Sturmian bounds for H₆⁵⁺ as a pentagonal pyramid

Nuclei 1–5 (charge 1) are at height z = 0, 3.4 from the z axis, at azimuths 0°, 72°, …, 288°; nucleus 6 (charge 1) is at (0,0,4). They are held fixed. An electron in ℝ³, at distances r₁, …, r₆ from them, has H = −½Δ − 1/r₁ − … − 1/r₆ in atomic units. We enclose its ground energy E.

Bounds are rounded outwards (lower ones down, upper ones up), and the ratios Mv/v up for E's lower bound and down for its upper one. Gaps and percentages of −E come from the printed bounds.

The point group C₅v makes the sites within {1–5} equivalent. The table gives the distances Rᵢⱼ, the potential of the other charges Zⱼ, and ⟨H⟩ (rounded up) in each nucleus's own 1s orbital. Distances, overlaps and matrices are shown rounded, but used unrounded.
site | to 1 | to 2 | to 3 | to 4 | to 5 | to 6 | Σ Zⱼ/Rᵢⱼ | 1s energy
1 | 0 | 3.997 | 6.47 | 6.47 | 3.997 | 5.25 | 1.00 | −1.49
6 | 5.25 | 5.25 | 5.25 | 5.25 | 5.25 | 0 | 0.952 | −1.45
Site 1 gives E ≤ −1.49, and merging all 6 units of charge gives E ≥ −18.

In the inner product of −½Δ + k²/2, k/rᵢ = Σₙ Pᵢₙ/n, where Pᵢₙ projects on the n² Sturmians of shell n about site i (hydrogen orbitals, all with exponent k). So H ≥ −k²/2 exactly when K = Σ ZᵢPᵢₙ/n is at most k (Birman–Schwinger). Past shell N, replacing 1/n by 1/(N+1) raises K and gives a lower bound on E, while replacing it by 0 gives an upper bound. As Σₙ Pᵢₙ = 1, either leaves a finite matrix.

For N = 1, K ≤ 3 + ½Σ ZᵢPᵢ₁, and that sum's nonzero eigenvalues are those of Mᵢⱼ = S(Rᵢⱼ)Zⱼ, with the overlap S(R) = (1+kR)e^(−kR). For a positive v, the top one lies between the least and greatest (Mv)ᵢ/vᵢ (Collatz–Wielandt). At k = 3.55, S(3.997) = 1.0×10⁻⁵ and the rest are under 0.0005. With v = 1 the greatest ratio is 1.001. So K ≤ 3 + 1.001/2 ≤ 3.55, and E ≥ −6.30125.
For the upper bound, K ≥ Σ ZᵢPᵢ₁. At k = 1.12, S(3.997) = 0.062, S(5.25) = 0.019 and S(6.47) = 0.0059. With v = 1 on {1–5} alone the least ratio is 1.136. So K reaches 1.136 ≥ 1.12, and E ≤ −0.6272.

More shells, with k tuned, give these bounds in interval arithmetic. Only functions invariant under C₅v are needed, as the ground state is positive.
N | functions | tail 6/(N+1) | lower | upper | gap/(−E) | time
1 | 2 | 3 | −6.13 | −0.64 | 335% | 20 ms
2 | 7 | 2 | −3.56 | −0.80 | 168% | 20 ms
3 | 16 | 3/2 | −2.54 | −1.06 | 90% | 20 ms
4 | 30 | 6/5 | −2.04 | −1.31 | 45% | 20 ms
6 | 78 | 6/7 | −1.72 | −1.56 | 9.8% | 40 ms
8 | 162 | 2/3 | −1.665 | −1.612 | 3.2% | 70 ms
12 | 473 | 6/13 | −1.648 | −1.632 | 0.98% | 0.3 s
16 | 1040 | 6/17 | −1.6441 | −1.6374 | 0.41% | 2.5 s
20 | 1940 | 2/7 | −1.6428 | −1.6392 | 0.22% | 10 s
From N = 12 to 20 the gap falls like N^−2.9. The upper bound passes site 1's −1.49 by N = 6. An uncertified Ritz calculation in 294 Gaussians gives −1.6414.

A cut only misprices the weight beyond it. Here, uncertified, are the N = 20 trial state's weights ⟨Pᵢₙ⟩ in percent, the Gaussians' ⟨1/rᵢ⟩ = −∂E/∂Zᵢ, and the same derivative of the N = 2 lower bound.
site | n=1 | 2 | 3 | 4 | 5 | 6 | 7 | n>7 | ⟨1/rᵢ⟩ | at N=2
1 | 10.0 | 9.0 | 12.5 | 18.4 | 19.4 | 12.5 | 6.9 | 11.3 | 0.335 | 1.24
6 | 3.8 | 4.7 | 10.1 | 20.6 | 26.8 | 17.5 | 5.5 | 11.0 | 0.264 | 0.892
So ⟨−½Δ⟩ ≈ −1.641 + 5×0.335 + 0.264 ≈ 0.30. Cutting only some sites from 12 shells to 2 drops the lower bound from −1.648 to −3.556 for {1–5} (116% of −E) and −1.827 for {6} (11%).

Taking one nucleus away, with the others fixed, releases its repulsion less the rise in E:
removed | N | new E | repulsion lost | net energy released
1 | 10 | [−1.441, −1.415] | [1.0001, 1.0002] | [0.772, 0.802]
6 | 16 | [−1.4240, −1.4170] | [0.9524, 0.9525] | [0.726, 0.738]
Losing nucleus 1 provably releases most among these.